Zero-range trimers of one atom each of ⁸⁸Sr, ⁴¹K and ⁷Li

One atom each of ⁸⁸Sr, ⁴¹K and ⁷Li are at rest in the continuum, with orbital angular momentum L = 0. Units are such that ħ²/2m = 7/88, 7/41 and 1. The ⁸⁸Sr–⁷Li and ⁴¹K–⁷Li pairs alone have zero-range s-wave forces, which act only while the third particle's wave number q is below Λ = 1. The scattering length is a₁ = −20, −200, −1000, ∞, 5000, 300 or 10 for the first, with a₂ = ∞. Enclose the trimers' energies E = −B.

Bounds and ranges are rounded outwards (lower ends down, upper ends up), with λ and each entry of Schur's maximum rounded up. Percentage excesses and successive ratios come from the printed bounds.

Counting levels. Below the dimer threshold, the number of levels under −B equals the number of eigenvalues above 1 of the Skorniakov–Ter-Martirosian kernel K(q, q′) on 0 < q < Λ (Birman–Schwinger). With k = ħ²/2m, a pair ij and its spectator l have kinetic energy κp² + νq², where κ = kᵢ + kⱼ and ν = kₗ + kᵢkⱼ/κ, and d(q) is the pair's inverse scattering amplitude. Passing a particle k from a pair κ to a pair κ′ contributes w/(π sin φ) times the Legendre function Q₀(z) = artanh(1/z), where sin φ = k/√(κκ′) and w counts the exchanges:
⁸⁸Sr–⁷Li has κ = 95/88 and ν ≈ 0.2444, so d₁(q) = √(0.2264q² + (88/95)B) − 1/a₁;
⁴¹K–⁷Li has κ = 48/41 and ν ≈ 0.2254, so d₂(q) = √(0.1925q² + (41/48)B) − 1/a₂;
w = 1 and sin φ ≈ 0.8895 give K₁₂ ≈ 0.3578 Q₀[((48/41)q² + (95/88)q′² + B)/(2qq′)]/√(d₁(q) d₂(q′)).
K is symmetric, and its other blocks vanish. These decimals are rounded, and everything is calculated from the unrounded κ, ν and sin φ.

Scale invariance. At B = 1/a = 0 and without the cut-off, each block multiplies q^(is − 1/2) by 2w sinh(φs)/[s sin 2φ cosh(πs/2)], with q measured in units of √κ. At s = 0 these form the matrix [0, 2.6973; 2.6973, 0], whose top eigenvalue is at most λ = 2.698. It falls to 1 at s₀ ∈ [1.24795, 1.24796], so when every a is infinite there is an Efimov tower, with energy ratios tending to exp(2π/s₀) ≈ 153.7. Since Q₀ is positive and falls as B grows, Schur's test rules out levels below −B if d(q) ≥ λq√(ν/κ) for all q < Λ. Take a₁ = 10, where the threshold is at B ≈ 0.01080. The worst q is Λ, so B ≤ max of κ(λΛ√(ν/κ) + 1/a)² − νΛ², that is of 1.83 and 1.42.

Sharper tests. A trace of K² or K⁴ below 1 also excludes levels. For two-sided bounds, K is interpolated at n Gauss points on each of about 7 panels (more at shallower depths). Analyticity bounds the error in the Hilbert–Schmidt norm by a δ ∝ 3⁻ⁿ, and no eigenvalue moves by more. For the lowest level:
test | B ≥ | B ≤ | its excess over the best lower bound | time
Schur's test | – | 1.83 | 3623% | <0.01 s
tr K² < 1 | – | 0.103 | 110% | 0.05 s
tr K⁴ < 1 | – | 0.0717 | 46% | 0.05 s
n = 7, δ ≈ 0.10 | 0.028 | 0.067 | 36% | 0.09 s
n = 10, δ ≈ 0.0037 | 0.0486 | 0.0497 | 1.1% | 0.07 s
n = 14, δ ≈ 4.6×10⁻⁵ | 0.049151 | 0.049166 | 0.016% | 0.09 s
n = 19, δ ≈ 1.9×10⁻⁷ | 0.04915833 | 0.04915845 | 0.00024% | 0.1 s
At that level K's largest eigenvalues in size are about 1.000, −1.000, −0.201, 0.201 and 0.052; all but the 1 are slack in the traces. As the depth below threshold shrinks, the three highest eigenvalues rise (uncertified; the trace runs over all, unrounded):
depth | first | second | third | tr K²
4 | 0.0244 | 0.00014 | 1.2×10⁻⁶ | 0.001188
0.4 | 0.2752 | 0.0189 | 0.00188 | 0.1521
0.04 | 0.9856 | 0.1962 | 0.0499 | 2.025
0.004 | 1.665 | 0.4905 | 0.1625 | 6.084
0.0004 | 2.026 | 0.6646 | 0.2315 | 9.220
4×10⁻⁶ | 2.217 | 0.7518 | 0.2643 | 11.12

The spectrum, with n = 19 (14 for the last column) and up to five levels. Depths are measured from the threshold.
a₁ | threshold B | depths of the levels | any other is shallower than
−20 | 0 | [0.01953, 0.01954] | 2×10⁻¹⁰
−200 | 0 | [0.02653, 0.02654]; [0.0001029, 0.0001030] | 2×10⁻¹⁰
−1000 | 0 | [0.02722, 0.02723]; [0.0001539, 0.0001540]; [2.434×10⁻⁷, 2.436×10⁻⁷] | 2×10⁻¹⁰
∞ | 0 | [0.027404, 0.027405]; [0.00016866, 0.00016867]; [1.0971×10⁻⁶, 1.0973×10⁻⁶]; [7.1397×10⁻⁹, 7.1406×10⁻⁹] | 2×10⁻¹⁰
5000 | 4.318×10⁻⁸ | [0.02743, 0.02744]; [0.0001716, 0.0001717]; [1.319×10⁻⁶, 1.320×10⁻⁶]; [7.636×10⁻⁹, 7.638×10⁻⁹] | 2×10⁻¹⁰
300 | 1.199×10⁻⁵ | [0.02798, 0.02799]; [0.0002121, 0.0002122]; [5.199×10⁻⁷, 5.201×10⁻⁷] | 1×10⁻⁹
10 | 0.01080 | [0.03836, 0.03837] | 1×10⁻⁶
At a = ∞ successive ratios lie in [162.4, 162.5], [153.7, 153.8] and [153.6, 153.7], against the limit of about 153.7.